Second-order bounds on the dipole moment μ_y of hydroxylamine

Hydroxylamine, H₃NO, has the SMILES NO, whose order numbers its heavy atoms. The conformer taken has these (x, y, z) in Å and their images under x → −x: N1 (0, 0.05, −0.52), O2 (0, 0.02, 0.92), H on N1 (−0.81, −0.52, −0.77), H on O2 (0, 0.96, 1.15). Ĥ is the Coulomb Hamiltonian of 8 electrons (10 more are frozen) in 8 orbitals: 5a′² 6a′² 2a″² 7a′² of Hartree–Fock (RHF) in cc-pVDZ, and the span of their 4 most occupied MP2 natural virtuals. Its rounded integrals define a finite-basis problem, not the continuum one. Energies are in Eh, with totals counted from E(RHF) = −130.996 Eh. The Fock levels are 5a′ −0.662 (62% on O2), 6a′ −0.605 (50% on O2), 2a″ −0.471 (82% on O2), 7a′ −0.422 (74% on N1), 8a′ 0.537 (52% on N1), 9a′ 0.950, 10a′ 1.008 and 3a″ 1.186. Percentages are uncertified weights of orbitals on atoms and, below, of vectors in excitations i → a of the RHF determinant (only the largest are listed).

ψ is the lowest of 924 ¹A′ states (in Cs), and A is the dipole moment μ_y, Σqy over all charges q, about the centre of nuclear charge (in D). Operators are projected on these states. Enclose ⟨A⟩ in ψ with a width quadratic in the error of the trial states φ: the normalized Møller–Plesset wavefunctions through a given order. A sharp floor under the second level may be used. Bounds are rounded outwards. Widths are taken from the printed bounds; other table entries, intermediate steps and diagnostics use unrounded values.

As exceptions, shares of the width and ratios quoted in the text come from the printed numbers. The bound s on the sine of φ's angle to ψ is rounded up.

The one-electron matrix of A has the rounded eigenvalues −2.59, −1.05, −0.56, −0.22, −0.12, 0.21, 0.37, 0.66, and the frozen electrons add 1.56. Filling the unrounded ones from either end with 4 pairs gives A₋ = −7.3 ≤ A ≤ A₊ = 3.8. The second ¹A′ level (92% 7a′ → 8a′), rounded down, is β = 0.412. A verified Cholesky factorization of Ĥ − β plus a rank-one term proves that only ψ lies below it (this step needs the whole matrix, and is not timed below). Let E and a be the means in φ, r = (Ĥ − E)φ, σ = ‖r‖ and f = (A − a)φ. By Temple and Eckart, the sine of φ's angle to ψ is at most s = σ/√(σ² + (β − E)²).

For x ⊥ φ, subtracting [Ĥ, |x⟩⟨φ| − |φ⟩⟨x|] from A leaves ⟨A⟩ unchanged since ψ is an eigenstate (the hypervirial theorem). In φ, the mean becomes a′ = a − 2⟨r, x⟩ and the spread ρ = ‖f − Kx‖, where K is Ĥ − E projected off φ. Splitting ψ along and across φ then puts ⟨A⟩ between a′ ∓ 2sρ + s²(A∓ − a′ ∓ 2σ‖x‖), and solving Kx ≈ f removes the term linear in s.

Order 3 has E = −0.0901 and σ = 0.01199, so s = 0.01199/√(0.01199² + 0.5021²) ≈ 0.0239. It has a = −0.10433, ‖f‖ = 1.940 and ⟨r, f⟩ = 0.00110. On f, K has mean 1.1755 and root mean square 1.2394, so the best multiple is x = (1.1755/1.2394²) f = 0.765 f, with ρ = 1.940×√(1 − (1.1755/1.2394)²) ≈ 0.615. With x minimizing ρ among m vectors f, Kf, …:
m | ms | ρ | ‖x‖ | a′ | 2sρ | lower | upper
0 | – | 1.94 | 0 | −0.10433 | 0.0926 | −0.21 | 0.00
1 | 2 | 0.615 | 1.48 | −0.10601 | 0.0294 | −0.140 | −0.074
2 | 5 | 0.371 | 1.72 | −0.10570 | 0.0177 | −0.128 | −0.085
4 | 9 | 0.138 | 2.01 | −0.10573 | 0.00657 | −0.117 | −0.096
8 | 14 | 0.0120 | 2.10 | −0.10581 | 0.000571 | −0.1106 | −0.1029
16 | 20 | 0.000111 | 2.10 | −0.10587 | 5.30×10⁻⁶ | −0.1101 | −0.1036

At m = 16 the bounds are −0.10587 − 5.30×10⁻⁶ − 0.000570×(7.19 + 0.050) and −0.10587 + 5.30×10⁻⁶ + 0.000570×(3.91 + 0.050). The two terms in ρ are then 0.16% of the width, against 88% at m = 0. The last x is 48% 7a′ → 8a′, 35% 5a′ → 9a′ and 7.3% 5a′ → 8a′, and its largest contributions to a′ − a are 0.0013 (5a′ → 8a′), −0.00072 (7a′ → 8a′) and −0.00024 (6a′ → 8a′).

Diagonalization gives −0.105894, from which these errors are counted. Each row uses the first m within 15% of its best width (before clipping to A's range), and the last column divides its width by 0.0294, the distance from RHF's −0.0765 to the uncertified true −0.1059 (A₋ or A₊ marks a bound no better than that):
φ | dimension | σ | s | error of a | of the last a′ | width at m = 0 | m used | lower | upper | relative width
RHF | 1 | 0.477 | 0.758 | 0.029 | 0.031 | 11 | 2 | −6.1 | A₊ | 340
order 1 | 87 | 0.130 | 0.254 | 0.0052 | 0.0022 | 2.8 | 8 | −0.62 | 0.20 | 28
order 2 | 625 | 0.0342 | 0.0680 | 0.0047 | 0.00021 | 0.59 | 8 | −0.142 | −0.084 | 2.0
order 3 | 913 | 0.0120 | 0.0239 | 0.0016 | 2.4×10⁻⁵ | 0.21 | 16 | −0.1101 | −0.1036 | 0.22
order 4 | 924 | 0.00450 | 0.00896 | 0.00078 | 2.9×10⁻⁶ | 0.071 | 16 | −0.10648 | −0.10557 | 0.031
order 6 | 924 | 0.000665 | 0.00133 | 0.00017 | 3.4×10⁻⁸ | 0.011 | 16 | −0.105907 | −0.105886 | 0.00071

From order 1 to order 6, s falls 190-fold, the plain width 250-fold and the corrected one 39000-fold. The RHF value, −0.0765142, is first excluded by order 2, and order 6 proves that correlation in this space lowers ⟨A⟩ by 0.029371 to 0.029393 D. ⟨A⟩ is negative, as order 2 is the first to prove. Of the uncertified shift, −0.0294, changes of occupation (chiefly 5a′ −0.019, 6a′ −0.024, 7a′ −0.019, 8a′ +0.034 and 9a′ +0.017) supply −0.0260. The other −0.0034 is off-diagonal, A_pq times the density matrix, with its largest terms from 5a′–8a′ (2×0.402×0.0181 ≈ 0.015), 6a′–7a′ (2×0.267×(−0.00851) ≈ −0.0045) and 7a′–8a′ (2×0.507×(−0.00395) ≈ −0.0040).

Changing N1–O2 from 1.44 Å (moving its two sides rigidly), with new orbitals, order 6 gives:
N1–O2 | RHF | range | s | m | ρ | a′ | lower | upper
1.30 Å | −0.019 | [−8.1, 4.6] | 0.00066 | 16 | 3.9×10⁻⁵ | −0.0462812 | −0.0462847 | −0.0462790
1.70 Å | −0.151 | [−6.7, 3.4] | 0.0054 | 16 | 0.00069 | −0.18098 | −0.18118 | −0.18086
1.90 Å | −0.197 | [−6.7, 3.5] | 0.014 | 16 | 0.0017 | −0.2218 | −0.2231 | −0.2211
2.30 Å | −0.268 | [−6.7, 3.5] | 0.046 | 16 | 0.0033 | −0.256 | −0.270 | −0.247

So ⟨A⟩ falls at each step from 1.30 Å to 2.30 Å.